Using the spin of an open shell in a 2-RDM bound: 7 electrons in 6 orbitals of Sc(NH₃)(CO)₄

Sc(NH₃)(CO)₄, square pyramidal at the metal. Bond lengths in Å: Sc–C6, Sc–C8, Sc–C10, Sc–C12 2.02; C6–O7, C10–O11 1.15. We keep 7 electrons in 6 localized ROHF/6-31G orbitals of the doublet, and freeze the other 80. Filled in the mean field: 1 = σ(Sc–C10), 2 = π(C6–O7), 3 = π(C10–O11). Half filled: 4 = d(Sc) + p(C8) + p(C10) + p(C12). Empty: 5 = π*(Sc–C6–O7), 6 = π*(Sc–C10–O11).

H = Σ h_pq E_pq + ½ Σ (pq|rs)(E_pq E_rs − δ_qr E_ps), where E_pq = a_p†a_q + b_p†b_q, and a and b annihilate up and down electrons. Our bounds are for this finite model, defined by these rounded integrals, with h_pq = h_qp, (pq|rs) = (qp|rs) = (rs|pq) and all others zero. Repulsion integrals under 6 were replaced by their mean field. All energies are in millihartree.
h11 = −2615, h22 = −2008, h33 = −2396, h44 = −1423, h55 = −1518, h66 = −1942, h12 = 3, h13 = 3, h14 = 3, h15 = 25, h23 = −3, h24 = 9, h25 = −13, h26 = 14, h34 = −15, h35 = −14, h36 = 117, h45 = 72, h46 = 243, h56 = 145
(11|11) = 646, (11|22) = 166, (11|33) = 371, (11|44) = 249, (11|55) = 217, (11|66) = 458, (22|22) = 613, (22|33) = 133, (22|44) = 198, (22|55) = 453, (22|66) = 157, (33|33) = 613, (33|44) = 198, (33|55) = 158, (33|66) = 452, (44|44) = 244, (44|55) = 235, (44|66) = 236, (55|55) = 454, (55|66) = 205, (66|66) = 452
(13|13) = 22, (14|14) = 12, (16|16) = 55, (24|24) = 20, (25|25) = 119, (34|34) = 20, (36|36) = 118, (45|45) = 42, (46|46) = 42, (56|56) = 20
(11|15) = −11, (11|16) = −8, (11|24) = 12, (11|25) = −20, (11|34) = 31, (11|35) = 14, (11|36) = −102, (11|45) = 28, (11|46) = −68, (11|56) = −14, (22|24) = −54, (22|25) = 93, (22|26) = −14, (22|34) = 6, (22|36) = −10, (22|45) = −104, (22|46) = 20, (22|56) = −33, (33|15) = −7, (33|24) = 6, (33|25) = −10, (33|34) = −54, (33|35) = −14, (33|36) = 92, (33|45) = 20, (33|46) = −104, (33|56) = −34, (44|13) = −6, (44|16) = 8, (44|24) = 9, (44|25) = −15, (44|34) = 9, (44|36) = −15, (44|45) = 15, (44|46) = 15, (44|56) = 12, (55|25) = −23, (55|34) = 10, (55|36) = −16, (55|45) = −70, (55|46) = 28, (55|56) = −13, (66|15) = −7, (66|24) = 10, (66|25) = −16, (66|36) = −23, (66|45) = 29, (66|46) = −69, (66|56) = −13
(13|14) = 14, (13|16) = −33, (14|16) = −23, (15|16) = −8, (24|25) = −46, (24|26) = 6, (24|45) = 8, (25|26) = −16, (34|35) = 7, (34|36) = −46, (34|46) = 8, (35|36) = −16, (45|56) = 19, (46|56) = 20

How cheaply can we narrow the window on the energy E of the lowest doublet, and how much comes from its spin alone? The variational 2-RDM (two-electron reduced density matrix) lower bound, or bootstrap, is a semidefinite program. Its unknowns are the one- and two-body moments (expectation values), and it minimizes ⟨H⟩ under conditions that the true state meets. The moments that it finds, the minimizer, need not be those of any state. They can be taken real, and averaged over spin rotations. For an open shell, averaging over rotations makes the program smaller but the bound weaker. We start with the sum rules ⟨N⟩ = 7, ⟨E_pq N⟩ = 7⟨E_pq⟩ and ⟨S²⟩ = ¾, and with ⟨O†O⟩ ≥ 0 for every O that removes two electrons (the P condition), adds two (Q) or moves one (G). Our plan from the start is to take the state with Sz = S in place of the average over rotations. In the first step we compare that with some cheap conditions, and then we set a target for the gap. At each later step we try further conditions, going on to larger ones, up to a limit, if none gains much. We shortlist them by their results, and from that list keep the cheapest that meets the target, or else the cheapest that gains at least three quarters as much as the best.

For orbital 1, say, α1 = a1†a1, β1 = b1†b1, α1′ = 1 − α1, n1 = E11, m1 = 2 − n1, q1 = n1 − 1, S1 is its spin, and s1 and d1 project on single and double occupation. A configuration lists the number of electrons in each orbital. The upper bound comes from a trial state, here the lowest doublet eigenvector, at −9750.369. Its main configurations, with their weights rounded down, are 222100 96.3%, 202120 1.2%, 220102 1.1%, 202210 0.24%, 220201 0.23%, 022102 0.18%. Numbers are computed in floating point unless they are called proved. Proved bounds are rounded outwards. Unproved energies and gains can be off by 1 in their last digit, as we round them so that they add up. Working uses the printed numbers, an expectation value given without working uses the unrounded moments, and a 0 may be a small number rounded.

Step 1. P, Q and G give −9752.314, which leaves a gap of 1.945. We show a few of the moments, rounded, in units of 10⁻⁴. We mostly pick ones that differ a lot from the trial state's, or that a test below depends on.
moment | meaning | trial state | minimizer
d5 | π*(Sc–C6–O7) doubly occupied | 123 | 151
d6 | π*(Sc–C10–O11) doubly occupied | 135 | 167
m2n6 | holes in π(C6–O7) times electrons in π*(Sc–C10–O11) | 21 | 135
S2·S4 | spin correlation of π(C6–O7) and orbital 4 | 4 | 34
S3·S4 | spin correlation of π(C10–O11) and orbital 4 | 2 | 27
E52 | an electron from π(C6–O7) to π*(Sc–C6–O7) | −406 | −400
E63 | an electron from π(C10–O11) to π*(Sc–C10–O11) | −297 | −287
Against the trial state, the minimizer changes the terms of H that move no electrons by +4.00. Among the others, it saves most on moving an electron from π(C10–O11) to π*(Sc–C10–O11) (−0.71), then an electron from π(C6–O7) to π*(Sc–C6–O7) (−0.67), then a pair from π(C6–O7) to π*(Sc–C6–O7) (−0.64).

In this step we search separately for inequalities that involve the total spin, and reserve up to two numbered tests for them, even if other kinds of test promise more. To find the other numbered tests, we scan thousands of simple inequalities and equations at the minimizer, and pick a few that it breaks, favouring short ones with a large estimated gain.

(1) Let T = S2 + S3, the spin of π(C6–O7) and π(C10–O11), and R = S − T. They must couple to spin ½, so T·S = ½(S² + T² − R²) is 0 if T² = 0, and otherwise has these ranges: T² = ¾, −¼ to ¾; T² = 2, −½ to 1. So T² − T·S ≥ 0.
⟨T·R⟩ = ⟨S1·S2 + S2·S4 + S2·S5 + S2·S6 + S1·S3 + S3·S4 + S3·S5 + S3·S6⟩ = 0 + 34 + (−8) + 0 + 0 + 27 + (−1) + (−4) = 48
With T·S = T² + T·R, ⟨T² − T·S⟩ = ⟨−T·R⟩ = −48, which is impossible. The trial state gives 5.

(2) While π(C10–O11) holds one electron, the other orbitals have spin 0 or 1, to make ½ in all. Then S3·S = ½(S² + S3² − (S − S3)²) is ¾ or −¼. So S3·S ≤ ¾ s3.
⟨S3·S⟩ = ⟨¾ s3 + S1·S3 + S2·S3 + S3·S4 + S3·S5 + S3·S6⟩ = ¾(13) + 0 + 0 + 27 + (−1) + (−4) ≈ 32
⟨¾ s3 − S3·S⟩ = ¾(13) − 32 = −22.25, which is impossible. The trial state gives 1.3.

(3) An odd number of electrons in orbital 4 leaves a net spin. With Y = q4 and T = S4 + 2 S5 + 2 S6, Y + 2Tz is odd, so its square is at least 1, and averaging over rotations gives 3Y² + 4T² ≥ 3.
⟨Y²⟩ = ⟨1 − s4⟩ = 10000 − 9953 = 47
⟨T²⟩ = ⟨¾ s4 + 3 s5 + 3 s6 + 4 S4·S5 + 4 S4·S6 + 8 S5·S6⟩ = ¾(9953) + 3(37) + 3(28) + 4(−29) + 4(−26) + 8(−16) ≈ 7312
⟨3Y² + 4T² − 3⟩ = 3(47) + 4(7312) − 30000 = −611, which is impossible. The trial state gives 846.

Erdahl's T1 condition is ⟨O†O + OO†⟩ ≥ 0 for any sum O of products of three annihilators. The three-body terms cancel. T2 is like T1, but for products of a creator followed by two annihilators. T2′ extends T2 by letting each of its two squares add its own single annihilators, on any of the same orbitals, to O. Braces limit O to some orbitals. Three sets in braces give the orbitals for each of O's three factors. Doublet or quartet limits O to that spin. We can ask that a few orbitals have a positive reduced density matrix, with only the electron numbers and spins that the other orbitals can complete. Its higher moments are new unknowns, shared with any other condition on those orbitals.
A condition's cost is its number of Lagrange multipliers: one for an equation or inequality, and r(r + 1)/2 for each spin block with r rows, which makes 2034 for P, Q and G. Its least eigenvalue is that of its matrix at the current minimizer, in the moments' units, with a row for each distinct product of operators. Its gain is the rise in the bound when we add it and solve again. A density matrix has a row for each allowed state. Higher moments are chosen to make the least eigenvalue as large as possible, even where kept conditions share them.
Instead of averaging over rotations, we can take the member |ψ⟩ of the multiplet with Sz = S. Its up and down moments are then separate unknowns, the sum rules say that N↑ − 4, N↓ − 3 and S₊ = Σ a_p†b_p annihilate it, and each block has one change in Sz instead of one spin.
To search for good orbitals for a type of condition, we estimate the gains of many choices, solve with up to three of the most promising, and list the best. Other candidates may just take the orbitals of a numbered test. In all we solve with 18 conditions, and list 11.
condition | cost | least eigenvalue | gain
(2) alone | 1 | – | 0.021
(1) alone | 1 | – | 0.087
(2) for every choice of orbitals | 6 | – | 0.108
(1) for every choice of orbitals | 15 | – | 0.108
(3) for every choice of orbitals | 60 | – | 0.054
density matrix of {4,5,6} | 104 | −3.7 | 0.405
quartet T2 on {3,4,5,6} | 300 | −29 | 0.437
T2′ on {2,4,5} | 606 | −60 | 0.518
T2 on {2,4,5}†{2,5}{2,4,5,6} | 786 | −56 | 0.588
T1 on {2,3,4,5,6} | 875 | −45 | 0.945
P, Q and G for Sz = S | 5772 | – | 1.605
Taking Sz = S gains most in this table, but we put a low cap on the others' cost. Adding all of T1 instead would gain 1.353 at a cost of 2695. As planned, we take Sz = S from now on, and the gap falls to 0.340. We set a target of 0.03.

Step 2. The unit is now 10⁻⁵.
moment | meaning | trial state | minimizer
m1m2 | holes in σ(Sc–C10) times holes in π(C6–O7) | 16 | 977
m1n5 | holes in σ(Sc–C10) times electrons in π*(Sc–C6–O7) | 31 | 916
α2 − β2 | spin density of π(C6–O7) | 142 | 166
α4 − β4 | spin density of orbital 4 | 99175 | 99095
E61² | a pair from σ(Sc–C10) to π*(Sc–C10–O11) | −8692 | −9003

The negative eigenvalues of the whole T1 matrix, over spin orbitals, add up to −1622 in those units, with most weight on products of the orbitals 155 (22%), 235 (8%), 145 (7%) and 156 (7%). Those of T2 add up to −12778, led by 2†15 (13%), 1†23 (10%), 3†15 (9%) and 5†25 (4%).

(4) In a doublet, the spins of π(C6–O7) and orbital 4 are correlated equally along every axis, since 3 S2z S4z − S2·S4 has spin 2, which can't couple ½ to ½.
⟨3 S2z S4z − S2·S4⟩ = ⟨−½ α2′α4 + ½ β2′α4 + ½ α2′β4 + a2†b4†b2a4 − ½ β2′β4⟩ = −½(1556) + ½(1678) + ½(337) + (−27) − ½(428) = −11.5, which is impossible.

(5) This tests the amplitude for moving a pair from σ(Sc–C10) to π(C10–O11) with the T2 operators u = b1†b2a3 and v = b3†a1b2, writing (u,v) for ⟨u†v + vu†⟩.
(u,u) = ⟨β1′β2α3 + β1β2′α3′⟩ = ⟨β1′ − β1′β2′ − β1′α3′ + β2′α3′⟩ = 274 − 263 − 8 + 14 = 17
(v,v) = ⟨α1β2β3′ + α1′β2′β3⟩ = ⟨β3′ + α1′β2′ − α1′β3′ − β2′β3′⟩ = 1614 + 262 − 5 − 23 = 1848
(u,v) = ⟨a3†b3†b1a1⟩ = 618
For O = 3u − v, (O,O) = 9(17) + 1848 − 6(618) = −1707, which is impossible. The trial state gives 397.

Spin-resolved P, Q and G count only the part of O|ψ⟩ whose spin equals its Sz = M ≥ 0. With O′ = [S₊, O] and O″ = [S₊, O′], its squared norm is ⟨O†O⟩ − ⟨O′†O′⟩/(2M + 2) + ⟨O″†O″⟩/(2(2M + 2)(2M + 3)). The quadrupole sum rules say that all two-body operators of spin 2 have zero expectation in a doublet.
We solve with 12 conditions, and list 10.
condition | cost | least eigenvalue | gain
(5) with any coefficients | 3 | −172 | 0.043
T2 on {1,4} | 116 | −1.9 | 0.000
quadrupole sum rules | 120 | – | 0.024
T1 on {2}{4,5,6}{4,5,6} | 168 | −22 | 0.033
T2 on {1,3}†{2}{1,3} | 176 | −179 | 0.053
T1 on {1,2,4,5} | 620 | −212 | 0.040
T2 on {1,3}†{1,3}{2,5} | 672 | −179 | 0.053
spin-resolved Q | 786 | −8.4 | 0.007
spin-resolved P | 786 | −8.9 | 0.010
spin-resolved G | 3294 | −37 | 0.080
We keep spin-resolved G, and the gap falls to 0.260.

Step 3. The unit is now 10⁻⁴.
moment | meaning | trial state | minimizer
m1m2 | holes in σ(Sc–C10) times holes in π(C6–O7) | 2 | 99
m1n5 | holes in σ(Sc–C10) times electrons in π*(Sc–C6–O7) | 3 | 93
α4 − β4 | spin density of orbital 4 | 9917 | 9912
α6 − β6 | spin density of π*(Sc–C10–O11) | 29 | 31
E61² | a pair from σ(Sc–C10) to π*(Sc–C10–O11) | −869 | −898

The negative eigenvalues of T1 add up to −123, led by 155 (31%), 145 (7%), 235 (7%) and 234 (6%). Those of T2 add up to −1093, led by 2†15 (15%), 1†23 (11%), 3†15 (10%) and 1†22 (4%).

(6) This tests the amplitude for moving a pair from σ(Sc–C10) to π(C10–O11) with the T2 operators u = b1†a2a3 and v = b3†a1a2.
(u,u) = ⟨β1′α2α3 + β1α2′α3′⟩ = ⟨β1′ − β1′α2′ − β1′α3′ + α2′α3′⟩ = 27 − 24 − 0 + 0 = 3
(v,v) = ⟨α1α2β3′ + α1′α2′β3⟩ = ⟨β3′ + α1′α2′ − α1′β3′ − α2′β3′⟩ = 160 + 24 − 0 − 2 = 182
(u,v) = ⟨a3†b3†b1a1⟩ = 62
For O = 3u − v, (O,O) = 9(3) + 182 − 6(62) = −163, which is impossible. The trial state gives 39. Mixing in 163/202 ≈ 81% of the trial state would repair it, so alone it can close at most that much of the gap.

We solve with 15 conditions, and list 11.
condition | cost | least eigenvalue | gain
(6) alone | 1 | – | 0.050
T2 on {1,4} | 116 | −0.25 | 0.000
quadrupole sum rules | 120 | – | 0.010
(6) for every choice of orbitals | 120 | – | 0.050
T1 on {1}{2,4,5}{2,4,5} | 168 | −22 | 0.028
density matrix of {1,3,5} | 218 | – | 0.081
T1 on {1,2,4,5} | 620 | −22 | 0.032
T2 on {1,3}†{1,3}{2,5} | 672 | −17 | 0.055
spin-resolved Q | 786 | −0.81 | 0.008
spin-resolved P | 786 | −0.47 | 0.005
T2 on {1,3}†{1,3}{2,5,6} | 1488 | −17 | 0.059
We keep the density matrix of {1,3,5}, and the gap falls to 0.179.

Step 4. The unit is now 10⁻⁵.
moment | meaning | trial state | minimizer
m2n6 | holes in π(C6–O7) times electrons in π*(Sc–C10–O11) | 214 | 338
n5n6 | electrons in π*(Sc–C6–O7) times electrons in π*(Sc–C10–O11) | 198 | 364
α2 − β2 | spin density of π(C6–O7) | 142 | 157
α4 − β4 | spin density of orbital 4 | 99175 | 99126
E64 | an electron from orbital 4 to π*(Sc–C10–O11) | 965 | 985
Against the trial state, the minimizer changes the terms of H that move no electrons by +0.523. Among the others, it saves most on moving an electron from orbital 4 to π*(Sc–C10–O11) (−0.096), then a pair from π(C6–O7) to π*(Sc–C6–O7) (−0.095), then a pair from π(C10–O11) to π*(Sc–C10–O11) (−0.090).

The negative eigenvalues of T1 add up to −578, led by 456 (10%), 235 (10%), 245 (8%) and 366 (6%). Those of T2 add up to −3265, led by 6†25 (5%), 3†46 (3%), 5†25 (3%) and 2†45 (3%).

(7) In a doublet, the spins of π*(Sc–C6–O7) and π*(Sc–C10–O11) are correlated equally along every axis, since 3 S5z S6z − S5·S6 has spin 2, which can't couple ½ to ½.
⟨3 S5z S6z − S5·S6⟩ = ⟨½ α5α6 − ½ β5α6 − ½ α5β6 + a5†b6†b5a6 + ½ β5β6⟩ = ½(91) − ½(127) − ½(118) + 56 + ½(29) = −6.5, which is impossible.

We solve with 11 conditions, and list 7.
condition | cost | least eigenvalue | gain
T2 on {1,4} | 116 | −1.2 | 0.000
quadrupole sum rules | 120 | – | 0.011
T2 on {3,4,6}†{2}{2,4,5} | 504 | −32 | 0.012
T1 on {2,4,5,6} | 620 | −31 | 0.040
spin-resolved Q | 786 | −2.7 | 0.008
spin-resolved P | 786 | −2.4 | 0.002
T1 on {2,4}{2,4,5,6}{3,4,5,6} | 1650 | −34 | 0.055
We keep T1 on {2,4}{2,4,5,6}{3,4,5,6}, and the gap falls to 0.124.

Step 5. The unit is now 10⁻⁶.
moment | meaning | trial state | minimizer
m1m2 | holes in σ(Sc–C10) times holes in π(C6–O7) | 162 | 753
m1n5 | holes in σ(Sc–C10) times electrons in π*(Sc–C6–O7) | 313 | 879
α4 − β4 | spin density of orbital 4 | 991748 | 991388
α6 − β6 | spin density of π*(Sc–C10–O11) | 2867 | 3004
E52² | a pair from π(C6–O7) to π*(Sc–C6–O7) | −219474 | −220052

The negative eigenvalues of T1 add up to −2730, led by 366 (10%), 245 (10%), 166 (9%) and 256 (7%). Those of T2 add up to −17045, led by 1†25 (3%), 6†25 (3%), 5†25 (3%) and 6†56 (3%).

(8) In a doublet, the spins of orbital 4 and π*(Sc–C6–O7) are correlated equally along every axis, since S4·S5 − 3 S4z S5z has spin 2, which can't couple ½ to ½.
⟨S4·S5 − 3 S4z S5z⟩ = ⟨−½ α4α5 + ½ β4α5 + ½ α4β5 − a4†b5†b4a5 − ½ β4β5⟩ = −½(15713) + ½(3107) + ½(13936) − 580 − ½(218) = −24, which is impossible.

We solve with 22 conditions, and list 12. From a long list like this one we also drop some at random, but never the best of all.
condition | cost | least eigenvalue | gain
quadrupole sum rules | 120 | – | 0.007
density matrix of {1,4,5} | 218 | – | 0.005
T1 on {1,3,6}{1,3,6}{1,5,6} | 482 | −90 | 0.008
T1 on {1,3,4,6} | 620 | −116 | 0.012
T1 on {2,4,5,6} | 620 | −40 | 0.002
spin-resolved P | 786 | −16 | 0.001
spin-resolved Q | 786 | −25 | 0.004
density matrices of {1,4,5}, {1,4,6}, {1,5,6} and {3,4,6} | 872 | – | 0.017
T1 on {1,3,4}{3,4,6}{1,4,5,6} | 2090 | −169 | 0.025
T1 on {1,3,4,5,6} | 2660 | −182 | 0.031
all of T1 | 8610 | −220 | 0.065
T2 on {1,3,6}†{1,3,4}{1,3,4,5,6} | 8946 | −124 | 0.016
The last addition has cut the gain of T1 on {2,4,5,6} from 0.040 to 0.002. We keep all of T1, and the gap falls to 0.059.

Step 6. The unit is now 10⁻⁵.
moment | meaning | trial state | minimizer
m1m2 | holes in σ(Sc–C10) times holes in π(C6–O7) | 16 | 46
m1n5 | holes in σ(Sc–C10) times electrons in π*(Sc–C6–O7) | 31 | 64
α4 − β4 | spin density of orbital 4 | 99175 | 99161
α5 − β5 | spin density of π*(Sc–C6–O7) | 269 | 275
E52² | a pair from π(C6–O7) to π*(Sc–C6–O7) | −21947 | −21980

The whole T1 matrix has hardly any negative part. The negative eigenvalues of T2 add up to −449, led by 5†25 (4%), 6†56 (4%), 6†26 (4%) and 3†36 (4%).

We solve with 9 conditions, and list 8.
condition | cost | least eigenvalue | gain
quadrupole sum rules | 120 | – | 0.006
density matrix of {1,4,5} | 218 | – | 0.001
spin-resolved P | 786 | −0.11 | 0.000
spin-resolved Q | 786 | −0.92 | 0.002
T1 on {1,3,4,5,6} | 2660 | 0.11 | 0.000
T2 on {1,3,4}†{1,4,6}{3,4,5,6} | 8412 | −4.2 | 0.004
T2′ on {1,3,4,5,6}†{1,3,6}{3,4,5,6} | 26250 | −9.0 | 0.019
T2 on {1,3,4,5,6}†{1,3,4,5,6}{2,3,4,5,6} | 65970 | −12 | 0.029
We keep T2 on {1,3,4,5,6}†{1,3,4,5,6}{2,3,4,5,6}, and the gap falls to 0.030.

That meets the target, to these digits. All three spin-resolved conditions and the quadrupole sum rules, in place of our additions, would leave 0.234. Leaving out each addition in turn would lose 0.001, 0.003, 0.000, 0.016 and 0.029. For comparison, P, Q and G for Sz = S would leave 0.106 with all of T1 at a cost of 8610, or 0.003 with all of T2′ at a cost of 109632.

For the conditions that we kept, the Lagrange multipliers write H as a constant plus terms with nonnegative expectation values (a sum-of-squares certificate, too long to print). Rounding them and the trial state, checking in exact arithmetic and rounding the result outwards proves −9750.399 ≤ E ≤ −9750.368. Strictly, that window is slightly wider than the target.
Evaluating the certificate in the trial state shows where the remaining gap is, rounded so as to add up: 0.001 in P, 0.004 in Q, 0.001 in G, 0.004 in spin-resolved G, 0.001 in the density matrix of {1,3,5}, 0.007 in all of T1 and 0.012 in T2 on {1,3,4,5,6}†{1,3,4,5,6}{2,3,4,5,6}. The other condition has under 0.001.